Seven quantum particles joined as a network of 9 bonds: bounds from springs

Seven distinguishable particles of mass 1 move in the three-dimensional continuum at zero total momentum. They are bonded along 12, 15, 16, 23, 24, 25, 34, 37, 45, and H = Σpᵢ²/2mᵢ + Σ_bonds v(r), with ħ = 1. Bound the ground-state energy E for v = ln r and v = r³.

Bounds are rounded outwards (lower ones down, upper ones up), and the constants in their formulas in the safe direction. Percentages come from the printed numbers.

If the kinetic energy is at least Σap², with each p conjugate to its bond, then E is at least the sum of the lowest levels e(a) of ap² + v. The naive split divides each particle's 1/2m equally among its bonds. Any springs kr²/2 on the bonds give a split that wastes nothing: if their ground state has ⟨r²⟩ = (3/2)D on a bond, then a = kD²/2 and p = Σₗ⟨rₗ·r⟩pₗ/⟨r²⟩ (optimized Hall–Post). In the tables D, a and e are rounded down in turn, and sums count each bond of a row. For k = 1 the normal modes' z = ω² solve (z³ − 8z² + 17z − 7)(z³ − 10z² + 29z − 21) = 0, and are 0.539, 1.09, 2.76, 3.71, 4.70, 5.20, so Σω = ΣD ≈ 9.814.
bonds | naive a | D | a
12, 23 | 1/6 + 1/8 = 7/24 | 1.034872 | 0.535480
15, 34 | 1/6 + 1/6 = 1/3 | 1.063029 | 0.565015
16, 37 | 1/6 + 1/2 = 2/3 | 1.325127 | 0.877980
24, 25 | 1/8 + 1/6 = 7/24 | 0.963365 | 0.464036
45 | 1/6 + 1/6 = 1/3 | 1.041246 | 0.542096

For v = ln r, scaling gives e(a) ≥ 1.04433 + (ln a)/2. The best springs obey k ∝ 1/D, solved by iteration (0.05 s) and rounded.
bond | naive e | e at k = 1 | tuned k | D | a | e
12 (×2) | 0.4282 | 0.73203 | 0.9 | 1.09608 | 0.54062 | 0.73681
15 (×2) | 0.4950 | 0.75887 | 0.87 | 1.13301 | 0.55841 | 0.75299
16 (×2) | 0.8415 | 0.97926 | 0.57 | 1.72841 | 0.85140 | 0.96389
24 (×2) | 0.4282 | 0.66043 | 1 | 0.98703 | 0.48711 | 0.68469
45 | 0.4950 | 0.73817 | 0.91 | 1.08092 | 0.53161 | 0.72840
Summing over bonds gives E ≥ 4.8808 (naive), 6.99935 (k = 1) and 7.00516 (tuned k). Parabolas α + 0.457 kr²/2 that touch v lie above it, so envelope theory gives Σα + (3/2)Σω ≤ −0.1222 + 13.3088 × √0.457, and E ≤ 8.8748. A Gaussian with variances sD has ⟨H⟩ ≤ 3.3272/s + 4.5 ln s + 4.0731, so E ≤ 7.2144 at s = 0.739. Write it as exp(−ρ²/4s). Any function of this hyperradius ρ sees at most −0.73938∇² + 9 ln ρ − 8.6789 in 18 dimensions, the operator that reproduces those terms, so E ≤ 7.1730.
Thus 7.00516 ≤ E ≤ 7.1730. Relative to ⟨T⟩ = 4.5, the three splits fall short by 51%, 3.9% and 3.7%, and the envelope misses by 38%. Tuning the springs closes 3% of the gap left at k = 1.

For v = r³, scaling gives e(a) ≥ 3.45056 a^(3/5). The best springs obey k ∝ √D, solved by iteration (0.05 s) and rounded.
bond | naive e | e at k = 1 | tuned k | D | a | e
12 (×2) | 1.647 | 2.37211 | 0.9 | 1.087775 | 0.532464 | 2.36408
15 (×2) | 1.784 | 2.44977 | 0.92 | 1.112123 | 0.568936 | 2.45995
16 (×2) | 2.705 | 3.19139 | 1 | 1.329242 | 0.883442 | 3.20329
24 (×2) | 1.647 | 2.17681 | 0.88 | 1.019405 | 0.457242 | 2.15763
45 | 1.784 | 2.38965 | 0.91 | 1.095765 | 0.546318 | 2.40080
Summing over bonds gives E ≥ 17.350 (naive), 22.76981 (k = 1) and 22.77070 (tuned k). Parabolas α + 3.17 kr²/2 that touch v lie below it, so envelope theory gives Σα + (3/2)Σω ≥ −4.208 + 14.181 × √3.17, and E ≥ 21.040. A Gaussian with variances sD has ⟨H⟩ ≤ 3.5453/s + 69.482 s^(3/2), so E ≤ 22.847 at s = 0.259. Functions of its hyperradius see at most −0.78785∇² + 0.87400 ρ³ in 18 dimensions, so E ≤ 22.828.
Thus 22.77070 ≤ E ≤ 22.828. Relative to the best upper bound, the three splits fall short by 24%, 0.25% and 0.25%, and the envelope misses by 7.8%. Tuning the springs closes 2% of the gap left at k = 1.